5 to 56 fermions held together by an exponential well

N identical fermions move in the three-dimensional continuum at zero total momentum, with H = Σpᵢ²/2m + Σv(rᵢⱼ) over all pairs and v(r) = −4 exp(−r). Units are ħ = m = 1. They have four spin states. Bound the bottom E of the spectrum when these hold 2 + 1 + 1 + 1, 4 + 2 + 2 + 2, 10 + 9 + 9 + 7 or 20 + 20 + 8 + 8 particles.

Bounds are rounded outwards (lower ones down, upper ones up), with each boson energy in the summary rounded up. Gaps come from the printed numbers.

Pairs. At zero total momentum H is the sum over pairs of ap² + v with a = 2/N (Hall–Post), so an even pair is above that operator's lowest even level, and an odd pair above its lowest odd one (0 if there is none). Even pairs outnumber odd ones by at most Σ(column − row) over the Young diagram whose columns are the spin populations.
Stars. H is also half the sum, over each choice of a central particle, of the others moving independently around it in ap² + v with a = 1/(N − 1) (Lévy-Leblond). They must fill its levels by Pauli's rule. Let Fₙ be the sum of the lowest n states; labels such as 1p count the levels within a partial wave. A spin state with n particles then contributes [(N − n)Fₙ + nFₙ₋₁]/2.
Upper bounds come from determinants of oscillator orbitals, the lowest being exp(−r²/2s), filled in the order x, y, z, xx, xy, xz, yy, …. With Q quanta, their internal kinetic energy is (Q + (3/2)(N − 1))/2s, and their potential energy is a sum of Talmi integrals Iₖ, the means of v in the densities r²ᵏ exp(−r²/2s). As v is concave in r², any tangent α + λr² lies above it, and that solvable problem bounds E from the same side (envelope theory).

N = 2 + 1 + 1 + 1. At a = 2/5 the even and odd levels are at least −0.8730 and −0.1337. The diagram gives 5, so on average at least 2.5 of the 10 pairs are odd, and E ≥ 7.5 × (−0.8730) + 2.5 × (−0.1337) ≥ −6.882. At a = 1/4 the lowest states are at or above −1.1805 (1s) and −0.3995 (1p ×3), so E ≥ 1.5 F₂ + 7 F₁ = 1.5 × (−1.5800) + 7 × (−1.1805) ≥ −10.634. The determinant has Q = 1 and ⟨H⟩ = 3.5/s + (15/2)I₀ + (5/2)I₁. At s = 0.535, I₀, I₁, … ≈ −1.3924, −0.95041, so ⟨H⟩ ≈ 6.542 − 12.819 and E ≤ −6.277. The tangent at r = 1.32 has α ≈ −1.77378 and λ ≈ 0.404750, so E ≤ 10α + 7√(10λ) ≤ −3.654.

N = 4 + 2 + 2 + 2. At a = 1/5 the even and odd levels are at least −1.325 and −0.543. The diagram gives 3, so at least 21 of the 45 pairs are odd, and E ≥ 24 × (−1.325) + 21 × (−0.543) ≥ −43.21. At a = 1/9 the lowest states are at or above −1.691 (1s) and −0.942 (1p ×3), so E ≥ 3 F₄ + 2 F₃ + 12 F₂ + 3 F₁ = 3 × (−4.517) + 2 × (−3.575) + 12 × (−2.633) + 3 × (−1.691) ≥ −57.37. The determinant has Q = 6 and ⟨H⟩ = 9.75/s + 21I₀ + 18I₁ + 6I₂. At s = 0.321, I₀, I₁, … ≈ −1.73427, −1.28823, −1.01410, so ⟨H⟩ ≈ 30.374 − 65.692 and E ≤ −35.31. The tangent at r = 1.13 has α ≈ −2.022 and λ ≈ 0.5717, so E ≤ 45α + 19.5√(20λ) ≤ −25.05.

N = 10 + 9 + 9 + 7. At a = 2/35 the even and odd levels are at least −2.068 and −1.390. The diagram gives −90, so on average at least 342.5 of the 595 pairs are odd, and E ≥ 252.5 × (−2.068) + 342.5 × (−1.390) ≥ −999. At a = 1/34 the lowest states are at or above −2.399 (1s), −1.806 (1p ×3), −1.479 (2s) and −1.348 (1d ×5), so E ≥ 12.5 F₁₀ + 31 F₉ + 9 F₈ + 14 F₇ + 3.5 F₆ = 12.5 × (−16.036) + 31 × (−14.688) + 9 × (−13.340) + 14 × (−11.992) + 3.5 × (−10.644) ≥ −981. The determinant has Q = 50 and ⟨H⟩ = 50.5/s + (9313/64)I₀ + (3901/16)I₁ + (1255/32)I₂ + (1809/16)I₃ + (3417/64)I₄. At s = 0.127, I₀, I₁, … ≈ −2.329, −1.929, −1.659, −1.457, −1.299, so ⟨H⟩ ≈ 398 − 1108 and E ≤ −710. The tangent at r = 0.835 has α ≈ −2.460 and λ ≈ 1.039, so E ≤ 595α + 101√(70λ) ≤ −602.

N = 20 + 20 + 8 + 8. At a = 1/28 the even and odd levels are at least −2.307 and −1.689. The diagram gives −376, so at least 958 of the 1540 pairs are odd, and E ≥ 582 × (−2.307) + 958 × (−1.689) ≥ −2961. At a = 1/55 the lowest states are at or above −2.609 (1s), −2.078 (1p ×3), −1.771 (2s), −1.659 (1d ×5), −1.431 (2p ×3) and −1.313 (1f ×7), so E ≥ 36 F₂₀ + 20 F₁₉ + 48 F₈ + 8 F₇ = 36 × (−32.393) + 20 × (−31.080) + 48 × (−15.591) + 8 × (−13.932) ≥ −2648. The determinant has Q = 112 and ⟨H⟩ = 97.25/s + ⟨V⟩. At s = 0.0953, ⟨H⟩ ≈ 1020.5 − 2985.8 and E ≤ −1965. The tangent at r = 0.789 has α ≈ −2.534 and λ ≈ 1.152, so E ≤ 1540α + 194.5√(112λ) ≤ −1693.

Summary. The first bound puts every pair in the even level. The gap is between the best lower bound and the upper one, relative to the size of the lower bound.
N | no Pauli rule | parity | stars | upper bound | gap
2 + 1 + 1 + 1 | −8.730 | −6.882 | −10.634 | −6.277 | 8.8% (parity)
4 + 2 + 2 + 2 | −59.63 | −43.21 | −57.37 | −35.31 | 18% (parity)
10 + 9 + 9 + 7 | −1231 | −999 | −981 | −710 | 28% (stars)
20 + 20 + 8 + 8 | −3553 | −2961 | −2648 | −1965 | 26% (stars)
Subtracting the energy of a Gaussian state of as many bosons proves that antisymmetry costs at least −6.882 + 8.410 = 1.528 for N = 5, −43.21 + 58.63 = 15.42 for N = 10, −981 + 1223 = 242 for N = 35 and −2648 + 3538 = 890 for N = 56.